Bound states of a network with six attractive vertices and three leads

The wires are AB, AC, FG, FH of length 1; CF, EG, EH of length 2; AD, BE, CD of length 3. Half-infinite leads start at C, D and F. A continuous ψ has the energy ∫ψ′² + Σαψ(vertex)², with α = −2 at A, B, D, F, G and H; α = 0 at C and E. Count the levels λ = −κ² below the continuum, and bound them.

Bounds on λ and κ are rounded outwards (lower ones down, upper ones up), and for the supersolution κ coth κℓ is rounded down and κ/sinh κℓ up. Percentages and factors come from the printed bounds, and are rounded up.

For given vertex values, named after the vertices, the least energy is approached with ψ linear on the wires and nearly constant on the leads:

A²/3 − 2B²/3 + 11C²/6 − 4D²/3 + 4E²/3 + F²/2 − G²/2 − H²/2 − 2AB − 2AC − 2AD/3 − 2BE/3 − 2CD/3 − CF − EG − EH − 2FG − 2FH
= −(2/3)(B + 3A/2 + E/2)² − (4/3)(D + A/4 + C/4)² + (23/12)(A − 11C/23 + 6E/23)² + (34/23)(C + 11E/68 − 23F/68)² − (1/2)(G + E + 2F)² + (249/136)(E + 49F/83 − 68H/249)² + (281/166)(F − 117H/281)² − (784/843)H².

With four negative squares, there are exactly four negative levels.

Cutting every wire at its midpoint lowers all levels, and forcing ψ = 0 at a vertex's neighbours raises the lowest. Either way, each attractive vertex is left at the centre of a star, whose κ solves one equation.

vertex | cut star | pinned star
A | κ[2 tanh(κ/2) + tanh(3κ/2)] = 2, κ ≤ 1.059 | unbound: Σ1/ℓ = 7/3 ≥ 2
B | κ[tanh(κ/2) + tanh(3κ/2)] = 2, κ ≤ 1.304 | κ[coth(κ) + coth(3κ)] = 2, κ ≥ 0.787
D | κ[1 + 2 tanh(3κ/2)] = 2, κ ≤ 0.761 | κ[1 + 2 coth(3κ)] = 2, κ ≥ 0.648
F | κ[1 + 2 tanh(κ/2) + tanh(κ)] = 2, κ ≤ 0.818 | unbound: Σ1/ℓ = 5/2 ≥ 2
G, H | κ[tanh(κ/2) + tanh(κ)] = 2, κ ≤ 1.362 | κ[coth(κ) + coth(2κ)] = 2, κ ≥ 0.742

So −1.86 ≤ λ₁ ≤ −0.619.

For given vertex values, the least energy plus κ²∫ψ² is a quadratic form. Its matrix Q has the diagonal α + κ×(leads) + Σκ coth κℓ and the off-diagonals −κ/sinh κℓ. At κ = 1.1, (κ coth κℓ, κ/sinh κℓ) is (1.374, 0.824) for ℓ = 1; (1.127, 0.247) for ℓ = 2; (1.102, 0.082) for ℓ = 3. Rounded down and applied to (22, 41, 7, 2, 16, 56, 100, 100), Q gives

A: 1.850×22 − 0.824×(41 + 7) − 0.082×2 = 0.984
B: 0.476×41 − 0.824×22 − 0.082×16 = 0.076
C: 4.703×7 − 0.824×22 − 0.082×2 − 0.247×56 = 0.797
D: 1.304×2 − 0.082×(22 + 7) = 0.23
E: 3.356×16 − 0.082×41 − 0.247×(100 + 100) = 0.934
F: 2.975×56 − 0.247×7 − 0.824×(100 + 100) = 0.071
G: 0.501×100 − 0.247×16 − 0.824×56 = 0.004
H: 0.501×100 − 0.247×16 − 0.824×56 = 0.004

Such a positive vector with no negative row (a supersolution) makes Q positive semidefinite, so λ₁ ≥ −1.21. In general Q has one negative pivot for each level below −κ². Take the pivots from A to H.

At κ = 1.099 they are 1.85, 0.108, 3.09, 1.27, 3.27, 2.95, 0.250, 0.0017, and at 1.098 the negative one is H's −0.0036, so −1.2079 ≤ λ₁ ≤ −1.2056.
At κ = 1.068 they are 1.78, 0.036, 0.021, −13.9, 6.85, 2.99, 0.231, 0.020, and at 1.067 the negative ones are C's −0.29 and H's −0.045, so −1.1407 ≤ λ₂ ≤ −1.1384.
At κ = 0.743 they are 1.12, −0.810, 3.45, 0.253, 2.43, 1.88, −0.492, 0.0015, and at 0.742 the negative ones are B's −0.81, G's −0.49 and H's −0.00092, so −0.5521 ≤ λ₃ ≤ −0.5505.
At κ = 0.657 they are 0.963, −1.08, 3.09, 0.0019, 1.30, 1.00, −0.781, −0.189, and at 0.656 the negative ones are B's −1.1, D's −0.00098, G's −0.66 and H's −0.19, so −0.4317 ≤ λ₄ ≤ −0.4303.

Against those upper bounds, κ² of the deepest cut stars overstates the binding energies by at most 54%, 63%, a factor of 3.1 and a factor of 2.7, and the supersolution, with κ set just above the numerical ground state's, overstates the first by at most 0.37%.